Certifying the spin gap of biphenylene in the Pariser–Parr–Pople model

The molecule is C₁₂H₈, with the SMILES C1=CC=C2C(=C1)C1=CC=CC=C21. Its 12 carbons, numbered in that order, have one π orbital each, and the 14 bonds are 1–2–3–4–5–6, 7–8–9–10–11–12, 1–6, 4–12, 5–7 and 7–12. The Hamiltonian is H = −t Σ hᵢⱼ + U Σ nᵢ↑nᵢ↓ + Σ Vᵢⱼ(nᵢ − 1)(nⱼ − 1), where hᵢⱼ = Σσ (c†ᵢσ cⱼσ + h.c.) hops along a bond. Here t = 2.4 eV and U = 11.13 eV. The geometry is idealized as flat, with bonds of 1.4 Å and regular rings. The last sum has each pair of atoms once. At r Å apart, Vᵢⱼ is the Mataga–Nishimoto form U/(1 + Ur/14.4) rounded to 0.01 eV, which at the shortest distances gives 5.35 eV at 1.40 Å, 4.40 eV at 1.98 Å and 3.87 eV at 2.425 Å.

For 12 π electrons in this finite lattice model, E(S) is the lowest energy with total spin S. Which spin lies lowest, and by how much?

Bounds are rounded outwards (lower ones down, upper ones up). Gaps and percentages come from the rounded numbers.

The Hückel levels are ±6.0770, ±4.3247, ±3.2335, ±2.9928, ±2.1105 and ±1.0681 eV, so 12 free electrons close a shell below a gap of 2.1362 eV. Atom by atom, the frontier orbitals are (0.30, 0.30, −0.16, −0.37, −0.37, −0.16, 0.37, 0.16, −0.30, −0.30, 0.16, 0.37) at −1.0681 eV and (0.30, −0.30, −0.16, 0.37, −0.37, 0.16, −0.37, 0.16, 0.30, −0.30, −0.16, 0.37) at 1.0681 eV. Atoms 1, 3, 5, 8, 10 and 12 form one sublattice, against six in the other, so Ovchinnikov's rule suggests S = 0. The table has the first four of the seven possible spins.

S | multiplets | free electrons | E(S) ≤ (Lanczos vector)
0 | 226,512 | −39.61 | −24.555
1 | 382,239 | −37.48 | −22.994
2 | 196,625 | −33.26 | −20.081
3 | 44,044 | −27.27 | −16.532

The trial states suggest Δ = E(1) − E(0) ≈ 1.561 eV, but a positive lower bound on Δ needs a lower bound on E(1) above −24.555 eV. We minimize ⟨H⟩ over moments for which ⟨A†B⟩ is a positive semidefinite matrix, and verify the dual solution in interval arithmetic. The sector enters as ⟨A†Z⟩ = 0 for Z = Σnᵢ − 12 and the total Sᶻ − S and S⁺, which annihilate a multiplet's top state. Moments are averaged over particle–hole conjugation and the four permutations of the atoms that preserve H. Rung 0 draws A and B from 1, cᵢσ, nᵢ, nᵢ↑nᵢ↓, cᵢ↑cᵢ↓ and the spins Sᵢ, and each later rung adds a family, all together with adjoints, spin-rotated images and i ↔ j.

rung | added | moments | seconds | E(0) ≥ | E(1) ≥ | Δ ≥ | Δ ≤
0 | – | 99 and 165 | 0.3 | −39.614 | −37.477 | −12.922 | 16.620
1 | nᵢ↓cᵢ↑ on the 12 atoms | 126 and 219 | 0.4 | −28.902 | −27.539 | −2.984 | 5.908
2 | c†c and cc on all 66 pairs (the D, Q and G conditions) | 891 and 2259 | 40 | −25.298 | −23.733 | 0.822 | 2.304
3 | Sᶻᵢcⱼ↑ + S⁻ᵢcⱼ↓ on the 14 bonds | 977 and 2424 | 40 | −25.239 | −23.698 | 0.857 | 2.245
4 | nᵢcⱼ↑ on the 14 bonds | 1134 and 2740 | 47 | −25.169 | −23.651 | 0.904 | 2.175
5 | c†ⱼ↓cᵢ↑cᵢ↓ on the 14 bonds | 1362 and 3198 | 63 | −25.102 | −23.616 | 0.939 | 2.108
6 | Sᶻᵢcₖ↑ + S⁻ᵢcₖ↓ on the 18 pairs i, k two bonds apart | 1754 and 4030 | 92 | −25.017 | −23.544 | 1.011 | 2.023

Rung 2 is the first to prove Δ > 0, and the last bracket is 65% as wide as the expected gap. For the other spins, rung 2 without the condition on S⁺ gives E(S) ≥ −20.735 eV for all S ≥ 2. So the ground state is a singlet, as the sublattice count suggested, and these bounds put every other spin at least 1.011 eV higher. The differences of each rung's two lower bounds, 1.363, 1.565, 1.541, 1.518, 1.486 and 1.473 eV from rung 1 on, are only estimates. At rung 1, a rotation-invariant mixture with only ⟨S²⟩ ≥ 2 has 126 moments and gives E(1) ≥ −28.902 eV, a loss of 1.363 eV. Keeping Sᶻ = 1 but dropping the condition on S⁺ gives −27.539 eV, with no loss at these digits.

Some uncertified moments at rung 6, beside the symmetry-averaged trial states', are:

moment | S = 0, optimum | S = 0, trial | S = 1, optimum | S = 1, trial
⟨Sᶻ₁⟩ | 0.000 | 0.000 | 0.090 | 0.089
⟨Sᶻ₃⟩ | 0.000 | 0.000 | 0.027 | 0.013
⟨Sᶻ₄⟩ | 0.000 | 0.000 | 0.133 | 0.148
⟨h₁₂⟩ | 1.239 | 1.266 | 0.972 | 0.942
⟨h₁₆⟩ | 1.129 | 1.135 | 1.234 | 1.292
⟨h₃₄⟩ | 1.231 | 1.261 | 1.013 | 0.996
⟨h₄₅⟩ | 1.001 | 1.023 | 0.654 | 0.665
⟨h₄,₁₂⟩ | 0.534 | 0.476 | 0.891 | 0.891
electrons per orbital at −2.1105 | 1.844 | 1.865 | 1.772 | 1.811
electrons per orbital at −1.0681 | 1.773 | 1.807 | 1.148 | 1.119
electrons per orbital at 1.0681 | 0.227 | 0.193 | 0.852 | 0.881
electrons per orbital at 2.1105 | 0.156 | 0.135 | 0.228 | 0.189

For the plain Hubbard model on the same graph, in units of t, the first rungs give these lower bounds on Δ.

model | E(0) ≤ | E(1) ≤ | difference | rung 1 | rung 2 | rung 3
Hubbard, U = 1t | −13.703 | −12.916 | 0.787 | 0.554 | 0.745 | 0.749
Hubbard, U = 2t | −11.307 | −10.627 | 0.680 | 0.041 | 0.508 | 0.530
Hubbard, U = 4t | −7.782 | −7.316 | 0.466 | −0.750 | −0.056 | 0.057